Young-diagram inequalities for the SU(3) four-leg ladder

For each n ∈ ℤ, the sites aₙ, bₙ, cₙ and dₙ have three states (colours), P swaps two sites, and

H = Σₙ [4 [P(aₙ, aₙ₊₁) + P(bₙ, bₙ₊₁) + P(cₙ, cₙ₊₁) + P(dₙ, dₙ₊₁)] + P(aₙ, bₙ) + P(bₙ, cₙ) + P(cₙ, dₙ)].

Bound the ground-state energy per cell, e, in exact rationals.

Bounds are rounded outwards (lower ones down, upper ones up), but values after ≈ are rounded to the nearest. The gap and percentages come from the printed bounds.

Averaged over n, let x = ⟨P(aₙ, aₙ₊₁) + P(dₙ, dₙ₊₁)⟩/2, y = ⟨P(bₙ, bₙ₊₁) + P(cₙ, cₙ₊₁)⟩/2, z = ⟨P(aₙ, bₙ) + P(cₙ, dₙ)⟩/2 and u = ⟨P(bₙ, cₙ)⟩, so that e = 8x + 8y + 2z + u. A block here is two groups of sites, with one coupling inside each and one between them. The sum P(A) of all swaps in a group equals Σ(column − row) over the boxes of its Young diagram, which has at most three rows and is written by row lengths. The swaps across are P(A; B) = P(A ∪ B) − P(A) − P(B), and α⊗β → γ gives the diagrams of A, B and A ∪ B. A block's lowest level, averaged over its images under the lattice's symmetries, is a linear inequality on the means, and a linear program combines these.

Single bonds give x ≥ −1, y ≥ −1, z ≥ −1 and u ≥ −1, so e ≥ −8 − 8 − 2 − 1 = −19. Such blocks of three gain nothing in x, y, z and u alone.

Blocks of four sites:
- P(a₁, b₂; b₁, a₂) is least for [11]⊗[2] → [211], at −2 + 1 − 1 = −2, tied with [2]⊗[11] → [211] and [2]⊗[2] → [22], so x + y + 2z ≥ −2 (the last optimum had −4).
- P(b₁, c₂; c₁, b₂) is least for [11]⊗[2] → [211], at −2 + 1 − 1 = −2, tied with [2]⊗[11] → [211] and [2]⊗[2] → [22], so y + u ≥ −1 (was −2).
Then e = 7x + (x + y + 2z) + 6y + (y + u) ≥ −7 − 2 − 6 − 1 = −16. An optimal point is x = −1, y = −1, z = 0, u = 0. Such blocks of five or six gain nothing in x, y, z and u alone.

All two-group blocks of up to six among nine consecutive sites (ordered a₁, b₁, c₁, d₁, a₂, …), with 16 unknowns, stay at −16.

From above, take products of antisymmetrized blocks. A swap is −1 inside one, and between blocks its mean is the chance of equal colours. Periods of 1, 2 and 3 cells were searched.
- Single sites, repeated every two cells: give colour 1 to a₁, c₁, b₂, d₂ and colour 2 to b₁, d₁, a₂, c₂. Then x = 0, y = 0, z = 0 and u = 0, so e ≤ 0.
- Pairs, repeated every three cells: antisymmetrize c₁c₂ in colours {1, 2}, a₂a₃ in colours {2, 3}, b₂b₃ in colours {1, 2} and d₂d₃ in colours {1, 2}; give colour 1 to a₁ and colour 3 to b₁, d₁, c₃. Then x = (4×0 − 2×1)/6 = −1/3, y = (4×0 − 2×1)/6 = −1/3, z = (3×0 + 2×1/4 + 1/2)/6 = 1/6 and u = (2×0 + 1/2)/3 = 1/6, so e ≤ −29/6 ≈ −4.8333.
- Up to three sites, repeated every three cells: antisymmetrize a₁a₂a₃ in a singlet, b₁b₂b₃ in a singlet, c₁c₂c₃ in a singlet and d₁d₂d₃ in a singlet. Then x = (−4×1 + 2×1/3)/6 = −5/9, y = (−4×1 + 2×1/3)/6 = −5/9, z = 1/3 and u = 1/3, so e ≤ −71/9 ≈ −7.8889.

Numerically, weighted clusters of 9 sites certify e ≥ −15.445 (0.4 s for the best cluster tried), and a matrix-product state of bond dimension 32 certifies e ≤ −8.906 (9 s). The gap between the rational bounds −16 and −71/9 is 8.11, about 53% of the best upper bound's depth below the infinite-temperature energy of 19/3.

The matrix-product state has x = −0.577, y = −0.592, z = 0.149 and u = 0.151 (uncertified).

With coupling J on the z and u bonds, e = 8x + 8y + 2Jz + Ju. Other blocks then matter too:
- P(a₁, b₂, a₃; a₂) is least for [21]⊗[1] → [211], at −2 − 0 = −2, so 2x + z ≥ −2.

J | optimal x, y, z, u | e ≥
0 to 32/7 | −1, −1, 0, 0 | −16
32/7 to 8 | −2/3, 0, −2/3, −1 | −16/3 − (7/3)J
8 to 16 | −1/2, 1/2, −1, −1 | −3J